Heat-bath dynamics of the Blume–Capel chain

Each site of an infinite chain has a spin +, 0 or −. A configuration's weight has a factor 4 for each bond ++ or −−, 1/4 for each bond +− or −+ and 4 for each spin 0. At rate 1 each site is redrawn given all the others. Bound the generator's gap Δ in equilibrium.

All bounds are rounded outwards (lower ones down, upper ones up). The percentage width comes from the printed bounds, as does the percentage after “at least”, which is rounded down.

Minus the generator is H = Σhᵢ, with projectors hᵢ = 1 − (conditional average over site i). In each context, with a dot for that site, the odds of +:0:− are
256:64:1 in +·+
16:16:1 in +·0 0·+
1:4:1 in +·− 0·0 −·+
1:16:16 in 0·− −·0
1:64:256 in −·−

Path coupling gives Δ ≥ κ if a one-site difference between two copies always heals faster, by κ, than it spreads. The difference heals at rate 1, and spreads at the total variation by which it shifts a neighbour's law. When the site beyond is +, 0, −, that is:
difference | either side | worst total
+/0 | 368/1177, 7/22, 7/22 | 7/11
+/− | 135/214, 5/11, 135/214 | 135/107
0/− | 7/22, 7/22, 368/1177 | 7/11
So κ = 1 − 135/107 = −28/107, which fails.

H² is H plus anticommutators, and only nearby ones can be negative. They obey {hᵢ,hⱼ} ≥ −c(hᵢ + hⱼ), with c the largest canonical correlation below 1 between the two sites, given the rest. The leading cases, one for each nonzero value:
context | joint weights | c²
+··+ | [[256,64,1], [64,64,4], [1,4,1]] | 0.124
+··0 | [[256,256,16], [64,256,64], [1,16,16]] | 284834x² − 54109x + 800 = 0, x = 0.174
+··− | [[256,1024,256], [64,1024,1024], [1,64,256]] | 0.181
0··0 | [[16,16,1], [16,64,16], [1,16,16]] | (121x − 4)(121x − 25) = 0, x = 25/121
So c ≤ 5/11: H² ≥ (1 − 2c)H gives Δ ≥ 1/11.

The transfer matrix on +, 0, − is [[16,16,1], [4,16,4], [1,16,16]]/4. From (4x − 15)(4x² − 33x + 36) = 0 its top eigenvalue is (33 + 3√57)/8, with left vector (1, 2.706, 1) and right (1, 0.6765, 1). Unrounded, these give P(++) = 0.150, P(+0) = 0.102, P(+−) = 0.00938, P(0+) = 0.102, P(00) = 0.275, P(0−) = 0.102, P(−+) = 0.00938, P(−0) = 0.102, P(−−) = 0.150, which add up to 1 before rounding.

Upper bounds. A test function Σₓe^(ikx)uₓ gives Δ ≤ f/S, its Dirichlet form over its variance, per site. Below, [w] is 1 where the string w occurs and 0 elsewhere. For u = spin at k = 0, f sums probability × rate × |change|² over one direction of each move that contributes: +(0→+)+ 0.0216 × 256/321 × 1; +(0→+)0 0.0584 × 16/33 × 1; +(0→+)− 0.0216 × 1/6 × 1; +(−→+)+ 0.000337 × 256/321 × 4; +(−→+)0 0.00365 × 16/33 × 4; +(−→+)− 0.00539 × 1/6 × 4; +(−→0)+ 0.000337 × 64/321 × 1; +(−→0)0 0.00365 × 16/33 × 1; +(−→0)− 0.00539 × 2/3 × 1; 0(0→+)+ 0.0584 × 16/33 × 1; 0(0→+)0 0.158 × 1/6 × 1; 0(0→+)− 0.0584 × 1/33 × 1; 0(−→+)+ 0.00365 × 16/33 × 4; 0(−→+)0 0.0395 × 1/6 × 4; 0(−→+)− 0.0584 × 1/33 × 4; 0(−→0)+ 0.00365 × 16/33 × 1; 0(−→0)0 0.0395 × 2/3 × 1; 0(−→0)− 0.0584 × 16/33 × 1; −(0→+)+ 0.0216 × 1/6 × 1; −(0→+)0 0.0584 × 1/33 × 1; −(0→+)− 0.0216 × 1/321 × 1; −(−→+)+ 0.00539 × 1/6 × 4; −(−→+)0 0.0584 × 1/33 × 4; −(−→+)− 0.0863 × 1/321 × 4; −(−→0)+ 0.00539 × 2/3 × 1; −(−→0)0 0.0584 × 16/33 × 1; −(−→0)− 0.0863 × 64/321 × 1. S is the Fourier sum of the covariances at all distances, and both come from unrounded values. The best few distinct bounds from each length of string, with k the best multiple of π/2 or π/3 for each u:
u | mean | covariance at distance 0, 1, … | k | S | f | Δ ≤
spin | 0 | 0.522, 0.281, 0.152 | 0 | 1.74 | 0.286 | 0.165
[+] | 0.261 | 0.193, 0.0820, 0.0401 | 0 | 0.5267 | 0.1270 | 0.242
[0] | 0.478 | 0.250, 0.0464, 0.00863 | 0 | 0.3635 | 0.2219 | 0.611
[+] − [0] | −0.217 | 0.692, 0.175, 0.0574 | 0 | 1.254 | 0.5709 | 0.456
[++] | 0.150 | 0.128, 0.0638, 0.0271 | 0 | 0.3655 | 0.1391 | 0.381
[00] | 0.275 | 0.199, 0.0825, 0.0153 | 0 | 0.402 | 0.331 | 0.824
[+++] | 0.0863 | 0.0789, 0.0422, 0.0211 | 0 | 0.242 | 0.129 | 0.534
[000] | 0.158 | 0.133, 0.0659, 0.0273 | 0 | 0.332 | 0.338 | 1.02
Optimizing u on 2, 3, 4, 5 sites (6, 18, 54, 162 parameters, 0.1 s) gives Δ ≤ 0.1638, 0.1633, 0.1632, 0.1632 at k = 0.

Lower bounds. Let εₘ be the least nonzero level of m consecutive terms with the worst fixed boundary. Terms more than 1 apart commute, so their products are ≥ 0, and ‖h‖ ≤ 1. Squaring the block and adding its translates, as Knabe did, then gives Δ ≥ (mεₘ − 1)/(m − 1). Gosset and Mozgunov's weights j(m + 1 − j) on the terms give (35/32)(ε₅ − 1/7) at m = 5. A semidefinite program also finds a γ for which H² − γH splits into positive m-term pieces and positive distant products, so Δ ≥ γ.
m | largest matrix | εₘ ≥ | that boundary | Knabe | Gosset–Mozgunov | unknowns in the program | γ | seconds
2 | 9 | 6/11 | 0…0 | 1/11 | 1/11 | 27 | 0.118 | 0.03
3 | 27 | 0.3788 | 0…0 | 0.0682 | 0.109 | 324 | 0.146 | 0.09
4 | 81 | 0.3019 | 0…0 | 0.0692 | 0.121 | 3159 | 0.1573 | 7
5 | 243 | 0.2603 | 0…0 | 0.0753 | 0.128 | – | not run | 0.2

So 0.1573 ≤ Δ ≤ 0.1632, a width of 3.6% of the upper bound. The level ε₅ exceeds Δ by at least 59%.